LiHe⁴⁺ at a bond length of 1 in a magnetic field of 10, m = −1: a lower bound from the local energy, built term by term

An electron moves around two fixed nuclei on the z axis: A, of charge 3, at z = −0.5, and B, of charge 2, at z = 0.5. Its distances are a from A, b from B and ρ from the axis. A magnetic field of strength 10 is parallel to z. In the symmetric gauge, and with spin left out, it adds 10²/8 times the squared distance from the axis, and 10/2 times the angular momentum about it. E is the lowest level with angular momentum −1 about the z axis. In atomic units, without the constant Coulomb energy between A and B,
  H = −∇²/2 + V, with V = −3/a − 2/b − 5 + 25ρ²/2.
A large variational calculation gives E ≈ −1.42313 (computed), and the continuum for this symmetry starts at 5. The task is to prove a lower bound without a basis set.

Use the prolate spheroidal coordinates λ = a + b and μ = a − b, and let p = λ² − μ², so that λ ≥ 1, −1 ≤ μ ≤ 1 and V = 25(1 − μ²)(λ² − 1)/8 − 5 − 10λ/p + 2μ/p. The lowest state is unique and has no nodes beyond those that its symmetry forces, so it is χ times a function of λ and μ, where χ = x − iy. As ∇²χ = 0, ∇²(χf) = χΔf, where Δf = ∇²f + 2∇χ·∇f/χ. Then
  |∇λ|² = 4(λ² − 1)/p, |∇μ|² = 4(1 − μ²)/p, ∇λ·∇μ = 0, Δλ = 16λ/p, Δμ = −16μ/p.

The local energy of φ = χ exp(−S) is
  W = Hφ/φ = V + ΔS/2 − |∇S|²/2.
For any state ψ of this form, integration by parts gives ⟨ψ|H − W|ψ⟩ = ∫|∇ψ − ψ∇φ/φ|²/2 ≥ 0, so E ≥ inf W (Barta's inequality). Here S must be finite inside the region. It may have cusps, but no kink across a surface, which would add a delta function to W. W is concave in the coefficients of S, so optimizing them is a convex problem with one constraint for each configuration, and only a few constraints are active. Adding a multiple of f to S changes W at the rate Δf/2 − ∇S·∇f. It can raise the best bound by at most its coefficient times the sum of these rates, weighted by the active constraints' Lagrange multipliers. Limits are for ε → 0⁺. Where W diverges, the constraint is that its leading coefficient is not negative, and the rates are those of that coefficient. The rates use the printed coefficients. Multipliers and optimized values are only computed. The multipliers add up to 1, apart from those where W diverges, and negligible ones are left out. “Proved” means that W ≥ the bound, with its denominators cleared, was verified rigorously for all configurations by Bernstein subdivision. Proved bounds are rounded down, and the gaps and their percentages come from the bounds and E as printed.

Start with S = αλ + βμ, for which
  W = −2α²(λ² − 1)/p − 2β²(1 − μ²)/p + 25(1 − μ²)(λ² − 1)/8 − 5 + 2(4α − 5)λ/p + 2(1 − 4β)μ/p.
With β = 0.25 and α = 1.3, E ≥ −8.4 is proved, which leaves a gap of 7.0 to the computed E.
At the optimum, the active constraints are:
  (1) λ = 3, μ = 1 (on the axis, 1.0 from B): W = −2α² + 3α − β − 8.5, multiplier 1
  (2) λ = 1, μ = ε − 1 (at A): εW → 4α + 4β − 6, multiplier 0.38
  (3) λ = 1 + ε, μ = 1 (at B): εW → 4α − 4β − 4, multiplier 0.13
Constraint (1) lies on μ = 1, where
  W = −2α² − 5 + 2(1 − 4β)/(λ² − 1) + 2(4α − 5)λ/(λ² − 1).

Each new term comes from a scan of simple ones, with constants sized from the variational wave function. Every candidate in turn is added, with all the coefficients roughly optimized, and one is picked by how much of the gap it closes, with a penalty for a long Δf. The other candidates shown are sampled afterwards, favouring those that gain, but leaving out any that beat it or nearly tie. Pairs of the candidates shown are tried too, though some may be skipped. A pair is kept only if it looks clearly better than those tried that include the term picked and have no tiny coefficient. The search also tries dropping a term that it added earlier, or changing any constant in it. These tries are reported only when they are adopted.

Round 1. About 60 candidates are tried for a term γf, including these:
  f = ln(3 + μ), Δf = (4(μ² − 1)/(3 + μ)² − 16μ/(3 + μ))/p.
  f = (1 − μ²)(λ² − 1), Δf = 32.
  f = (1 − μ²)(λ² − 1)/λ², Δf = 8(3/λ⁴ + 2/λ² − 3μ²/λ⁴ − 1 − 6μ²/λ² + 5μ²)/p.
  f = μ⁵, Δf = 80(μ³ − 2μ⁵)/p.
  f = μ⁴/λ, Δf = 8(6μ²/λ − μ⁴/λ³ − 15μ⁴/λ)/p.
  f = ln(3 + λ²μ²), Δf = −8(λ²μ² − 3)/(3 + λ²μ²)².
  f = ln(1.2 − μ²), Δf = (8(5μ² − 1)/(1.2 − μ²) + 16(μ⁴ − μ²)/(1.2 − μ²)²)/p.
With all the coefficients optimized again:
  f | rates at (1), (2), (3) | weighted sum | best γ | bound
  ln(3 + μ) | −0.25, 2, −1 | 0.38 | 3.5 | −7.5
  (1 − μ²)(λ² − 1) | 16, 0, 0 | 16 | 0.40 | −2.3
  (1 − μ²)(λ² − 1)/λ² | 1.8, 0, 0 | 1.8 | no gain (meaning under about 1% of what is left to gain)
  μ⁵ | −5, 20, −20 | 0 | no gain
  μ⁴/λ | −0.94, −20, −20 | −11 | −0.25 | −7.6
  ln(3 + λ²μ²) | −2.8, 0, 0 | −2.8 | no gain
  ln(1.2 − μ²) | 10, 40, 40 | 30 | 0.15 | −7.3
Keep (1 − μ²)(λ² − 1), so that S = αλ + βμ + γ(1 − μ²)(λ² − 1).
With γ = 0.4, β = 0.25 and α = 1.25, E ≥ −2.29 is proved, which leaves a gap of 0.87.
At the optimum, the active constraints are:
  (1) λ = 1.82, μ = −0.69 (0.57 from A): multiplier 1
  (2) λ = 1 + ε, μ = 1 (at B): εW → 4α − 4β − 4, multiplier 0.28
  (3) λ = 1, μ = ε − 1 (at A): εW → 4α + 4β − 6, multiplier 0.072

Round 2. About 60 candidates are tried for a term δf, including these:
  f = ln(1 + λ²), Δf = (8(5λ² − 1)/(1 + λ²) + 16(λ² − λ⁴)/(1 + λ²)²)/p.
  f = (1 − μ²)(λ² − 1)/(5 + λ), Δf = (32(λ² − μ²)/(5 + λ) + 32(λ − λ³ − λμ² + λ³μ²)/(5 + λ)² + 8(1 − 2λ² − μ² + λ⁴ + 2λ²μ² − λ⁴μ²)/(5 + λ)³)/p.
  f = μ/λ, Δf = −8(μ/λ³ + 3μ/λ)/p.
  f = μ/(5 + λ), Δf = (−16μ/(5 + λ) − 16λμ/(5 + λ)² + 8μ(λ² − 1)/(5 + λ)³)/p.
  f = 1/(2 − μ), Δf = (8(1 − μ²)/(2 − μ)³ − 16μ/(2 − μ)²)/p.
With all the coefficients optimized again:
  f | rates at (1), (2), (3) | weighted sum | best δ | bound
  ln(1 + λ²) | −1.6, 4, 4 | −0.19 | −0.11 | −2.26
  (1 − μ²)(λ² − 1)/(5 + λ) | −0.10, 0, 0 | −0.1 | −1.5 | −2.16
  μ/λ | −0.22, −8, 8 | −1.9 | −0.085 | −2.18
  μ/(5 + λ) | 0.092, −0.78, 0.78 | −0.070 | −2.8 | −2.12
  1/(2 − μ) | 0.15, −4, 0.44 | −0.94 | −0.86 | −1.97
Keep 1/(2 − μ), so that S = αλ + βμ + γ(1 − μ²)(λ² − 1) + δ/(2 − μ).
With δ = −0.9, γ = 0.45, β = 0.6 and α = 1, E ≥ −1.99 is proved, which leaves a gap of 0.57.
At the optimum, the active constraints are:
  (1) λ = 1.68, μ = −0.55 (0.57 from A): multiplier 0.92
  (2) λ = 1.25, μ = 0.64 (0.31 from B): multiplier 0.08
  (3) λ = 1, μ = ε − 1 (at A): εW → 4α + 4β + 4δ/9 − 6, multiplier 0.026

Round 3. About 60 candidates are tried for a term ηf, including these:
  f = (1 − μ²)(λ² − 1)/(5 + λ)², Δf = (32(λ² − μ²)/(5 + λ)² + 64(λ − λ³ − λμ² + λ³μ²)/(5 + λ)³ + 24(1 − 2λ² − μ² + λ⁴ + 2λ²μ² − λ⁴μ²)/(5 + λ)⁴)/p.
  f = λμ², Δf = 8(λ − 3λμ²)/p.
  f = (1 − μ²)(λ² − 1)/λ².
  f = μ⁴/λ.
  f = ln(0.3 + λ²μ²), Δf = −80(10λ²μ² − 3)/(3 + 10λ²μ²)².
  f = μ⁵.
With all the coefficients optimized again:
  f | rates at (1), (2), (3) | weighted sum | best η | bound
  (1 − μ²)(λ² − 1)/(5 + λ)² | −0.056, 0.24, 0 | −0.032 | −7.6 | −1.78
  λμ² | 1.2, −1.6, −4 | 0.87 | 0.097 | −1.92
  (1 − μ²)(λ² − 1)/λ² | −1.5, 3.0, 0 | −1.1 | −0.074 | −1.93
  μ⁴/λ | 1.2, 0.25, −20 | 0.60 | no gain
  ln(0.3 + λ²μ²) | −2.8, −4.2, 0 | −2.9 | −0.019 | −1.92
  μ⁵ | −1.7, 2.0, 20 | −0.88 | −0.012 | −1.97
Keep (1 − μ²)(λ² − 1)/(5 + λ)², so that S = αλ + βμ + γ(1 − μ²)(λ² − 1) + δ/(2 − μ) + η(1 − μ²)(λ² − 1)/(5 + λ)².
With η = −8, δ = −1, γ = 0.58, β = 0.6 and α = 1.085, E ≥ −1.79 is proved, which leaves a gap of 0.37.
The search went further, but those steps are left out, as each gained little or was not proved.

In all, S = 1.085λ + 0.6μ + 0.58(1 − μ²)(λ² − 1) − 1/(2 − μ) − 8(1 − μ²)(λ² − 1)/(5 + λ)²
gives E ≥ −1.79. The gap is 5.3% of the first one, and 5.7% of the binding energy. Optimized, all the terms give −1.78, and leaving out one that was added earlier would give:
  without (1 − μ²)(λ² − 1): −5.0
  without 1/(2 − μ): −2.16